Stability against breakup of charges (+3, −1, +1, −3) of masses (10, 10, 3, 1) in a plane

Four point charges move in a continuous plane, with H = Σ pᵢ²/2mᵢ + Σᵢ<ⱼ qᵢqⱼ/rᵢⱼ and ħ = 1. Particles 1 to 4 have charges +3, −1, +1, −3 and masses 10, 10, 3, 1. E is the bottom of the spectrum, at zero total momentum. Labels such as 12 name groups of particles. Is there a bound state, and by how much?

All bounds are rounded outwards (lower ones down, upper ones up), with T and the required −V rounded up. Percentages come from the printed numbers and, except the first trial function's, are rounded down.

By the HVZ theorem the continuum starts at the lowest breakup into two fragments. A trial energy proves binding only against lower bounds on those. A fragment with no attraction counts as 0, and a pair with attraction −g/r and ν = 1/mᵢ + 1/mⱼ has −2g²/ν. Triples are bounded below by a verified local energy (Barta) or by their pairs. Upper bounds come from Gaussians or from their own breakups. Rounded outwards:
12: g = 3, ν = 0.2, energy −90
14: g = 9, ν = 1.1, energy [−147.273, −147.272]
23: g = 1, ν = 13/30, energy [−4.616, −4.615]
34: g = 3, ν = 4/3, energy −13.5
123: [−90.131, −90.000], not shown to be below its pair 12
124: [−173.115, −172.185], at least 16% below its pair 14
134: [−147.875, −147.272], not shown to be below its pair 14
234: [−13.525, −13.500], not shown to be below its pair 34

The breakups are:
fragments | their charges | energy
124 + 3 | −1, +1 | [−173.115, −172.185]
14 + 23 | 0, 0 | [−151.889, −151.887]
134 + 2 | +1, −1 | [−147.875, −147.272]
12 + 34 | +2, −2 | −103.5
123 + 4 | +3, −3 | [−90.131, −90.000]
234 + 1 | −3, +3 | [−13.525, −13.500]
13 + 24 | +4, −4 | 0
The lowest is 124 + 3. If the lowest breakup has oppositely charged fragments, their 1/r tail binds them. So it's enough to get below the breakups whose fragments aren't oppositely charged, which lie at or above −151.889 (14 + 23). The fragments 124 + 3 already do, so the system is bound whatever a trial function gives.

A first trial function is exp(−Σ aᵢⱼrᵢⱼ²), with a₁₂ = 310, a₁₄ = 58, a₂₃ = 4.1, a₃₄ = 1.1 and the rest zero. Its kinetic energy is Σaν ≈ (310 × 0.2 + 58 × 1.1 + 4.1 × 13/30 + 1.1 × 4/3) ≈ 129.0. Each ⟨1/r⟩ is √(2π/Ω), where Ω is the pair's resistance in a network of conductances aᵢⱼ: Ω₁₂ = 0.003217, Ω₁₃ = 0.1951, Ω₁₄ = 0.01699, Ω₂₃ = 0.1932, Ω₂₄ = 0.02011, Ω₃₄ = 0.2048. The potential energy is −3 × 44.19 + 3 × 5.675 − 9 × 19.23 − 5.703 + 3 × 17.68 − 3 × 5.539 ≈ −257.9. The total, about −128.9, is 26% short of −173.115.

Sums of such Gaussians, with every aᵢⱼ locally optimized as a random search adds terms, under a growing cap on their widths, give in ball arithmetic the upper bounds U. Margins are relative, and rounded down.
Gaussians | U | margin below −173.115 | below −172.185 (no proof) | seconds
1 | −129.1 | −25.5% | −25.1% | 0.01
3 | −162.5 | −6.14% | −5.63% | 0.05
8 | −173.0 | −0.0665% | 0.473% | 0.2
20 | −176.108 | 1.72% | 2.27% | 0.6
60 | −176.853 | 2.15% | 2.71% | 1.7
200 | −176.942 | 2.21% | 2.76% | 8.1

U first passes −173.115 with 20 Gaussians. The system is bound, by at least 3.82. A separate splitting of H into triples gives E ≥ −181.87, so the binding energy is at most 9.69.

In the last trial state (⟨1/r⟩ is rounded so as to raise the energy, and ⟨r⟩ is uncertified):
pairs | qᵢqⱼ | ⟨1/r⟩ | ⟨r⟩ | ⟨r⟩ of the pair alone
12 | −3 | 51.713 | 0.0420 | 0.0333
13 | +3 | 7.0858 | 0.229 | –
14 | −9 | 27.279 | 0.0761 | 0.0611
23 | −1 | 7.5267 | 0.229 | 0.217
24 | +3 | 18.841 | 0.0906 | –
34 | −3 | 7.8277 | 0.235 | 0.222
Its potential energy is thus V ≤ −353.87, and its kinetic energy is found to be T ≤ 431.62/m₁ + 343.19/m₂ + 9.6842/m₃ + 96.235/m₄. For other masses the same state, best dilated, gives E ≤ −V²/(4T). That proves binding if it's below each breakup whose fragments don't have opposite charges, since a 1/r tail binds any that do. For example:
change | T | E ≤ | those breakups ≥ | verdict
m₁ × 0.8 | 187.74 | −166.75 | −148.62 (14 + 23) | bound
m₁ × 1.25 | 168.32 | −185.99 | −154.62 (14 + 23) | bound
m₂ × 0.8 | 185.53 | −168.73 | −151.64 (14 + 23) | bound
m₂ × 1.25 | 170.09 | −184.05 | −152.12 (14 + 23) | bound
m₃ × 0.8 | 177.76 | −176.11 | −151.15 (14 + 23) | bound
m₃ × 1.25 | 176.30 | −177.57 | −152.73 (14 + 23) | bound
m₄ × 0.8 | 201.01 | −155.74 | −124.62 (14 + 23) | bound
m₄ × 1.25 | 157.70 | −198.51 | −184.62 (14 + 23) | bound
At the original masses it's enough that −V ≥ 350.05 > √(4 × 176.95 × 173.115). The repulsions add up to at most 77.79 and can only raise thresholds, so they could all be 4.9% stronger.